O(8) quantum rotors on the chain

Each site of the infinite chain has a unit vector n with 8 components, whose squared angular momentum L² has levels l(l + 6). A site has 2 neighbours.
H = ½ Σ L_i² − 40 Σ_⟨ij⟩ n_i·n_j.
Bound the ground-state energy per site, e.

Bounds are rounded outwards (lower ones down, upper ones up). Gaps come from the printed bounds.

Write the coupling as −40n·γn, where the matrix γ has 1/2 on bonds. Then −1 ≤ γ ≤ 1, and dropping L² gives e ≥ −40. Next give each bond the share |γ_ij| of its ends' kinetic energy. Its ground state is rotation invariant, and there it is |γ_ij| times the pendulum L² − 80 cos θ, with cos θ = n_i·n_j, which is tridiagonal on the zonal harmonics C_l, since cos θ C_l = ((l + 6)C_(l+1) + l C_(l−1))/(2l + 6). Its off-diagonal entries are negative, so putting any positive numbers in place of the C_l bounds it by the least ratio of a row's value to its C_l. Successive ratios C_l/C_(l−1) = 0.548, 0.466, 0.398, 0.343, 0.299, 0.273, 0.338, 1, 1, … give at least −43.88. The shares add up to ½ per site, so e ≥ −21.940.

Completing a square gives L_i² ≥ div F_i − F_i² for any tangent field F_i. For a matrix B = b(γ), let F_i be the part of (Bn)_i tangent to the sphere, and s = n_i·(Bn)_i. Then L_i² ≥ 7(B_ii − s) + s² − (Bn)_i², and s² − 7s ≥ −49/4. What is left of H is a quadratic form in unit vectors, which its extreme eigenvalue bounds, so
e ≥ (7/2) tr b − 49/8 − ½ max(b² + 80γ),
with the trace taken per site and the maximum over −1 ≤ γ ≤ 1. Closed walks give tr γ² = 2/2² = 1/2, tr γ⁴ = 6/2⁴ and tr γ⁶ = 20/2⁶, while tr γ = tr γ³ = tr γ⁵ = 0.
b = 7.42 − 5.39γ has tr b = 7.42 and b² + 80γ = 55.0564 + 0.0124γ + 29.0521γ² ≤ 84.121, so e ≥ −22.216.
b = 8.79 − 5.45γ − 1.83γ² has tr b = 7.875 and b² + 80γ = 77.2641 − 15.811γ − 2.4689γ² + 19.947γ³ + 3.3489γ⁴ ≤ 82.281, so e ≥ −19.703.
b = 9.02 − 4.43γ − 2.08γ² − 1.33γ³ has tr b = 7.98 and b² + 80γ = 81.3604 + 0.0828γ − 17.8983γ² − 5.5644γ³ + 16.1102γ⁴ + 5.5328γ⁵ + 1.7689γ⁶ ≤ 81.393, so e ≥ −18.892.
The spherical model's b = √(80.0301 − 80γ) has tr b ≥ 8.0572 by Gauss quadrature, so e ≥ −17.940.

From above, independent rotors with |ψ|² = exp(κ cos θ) have ⟨cos θ⟩ = m(κ) = I₄(κ)/I₃(κ) and energy (7/8)κm − 40m². At κ = 14, m = 0.77378 and e ≤ −14.470. Let h = 80γn. The Jastrow state |ψ|² = exp(½β Σ n·h) has, by parts, the energy ((7/8)β − ½)⟨n·h⟩. Take β = 0.18. Its bonds are independent, so ⟨n·h⟩ = 80m(7.2) ≥ 48.573, and e ≤ −16.636. Let |ψ|² be the distribution of the directions of Gaussian vectors, each component with covariance R = (80 + 0.54 − 80γ)^(−1/2), plus 0.053 in every entry. Their correlation ρ ≥ 0.62376 across bonds gives ⟨n_i·n_j⟩ = (1225π/4096)ρ ₂F₁(½, ½; 5; ρ²) ≥ 0.59840. The kinetic energy is ⅛ of the Fisher information under rotations, which forgetting the lengths can't raise. So it is at most 7(R_ii (R⁻¹)_ii − 1) ≤ 8.1056, and e ≤ 8.1056 − 40 × 0.59840 ≤ −15.830.

The table collects the lower bounds, by the degree of b. Gaps to −16.636 are relative to the best trial state's |e|, 16.636.
method | e ≥ | gap | seconds
single bonds | −21.940 | 32% | –
degree 1 | −22.216 | 34% | 0.005
degree 2 | −19.703 | 18% | 0.007
degree 3 | −18.892 | 14% | 0.01
degree 5 | −18.332 | 10% | 0.02
degree 8 | −18.100 | 8.8% | 0.09
square root | −17.940 | 7.8% | 0.2
So −17.940 ≤ e ≤ −16.636. Second-order perturbation theory gives −(1600)/56 ≈ −28.571, below the proved floor. Spin waves give −40 + 7/2 × 8.053 ≈ −11.81, above a trial state.

With the coupling scaled, and the better lower bound's gap relative to the size of the upper bound:
factor | e ≥ (bonds) | e ≥ (square root) | e ≤ | state | gap
1/8 | −0.827 | −0.496 | −0.435 | Jastrow | 14%
1/4 | −2.811 | −1.846 | −1.639 | Jastrow | 13%
1/2 | −8.35 | −6.17 | −5.59 | Jastrow | 10%
2 | −52.81 | −46.27 | −43.79 | Jastrow | 5.7%
4 | −120.00 | −109.76 | −105.51 | Jastrow | 4.0%
16 | −555.90 | −533.40 | −523.01 | Jastrow | 2.0%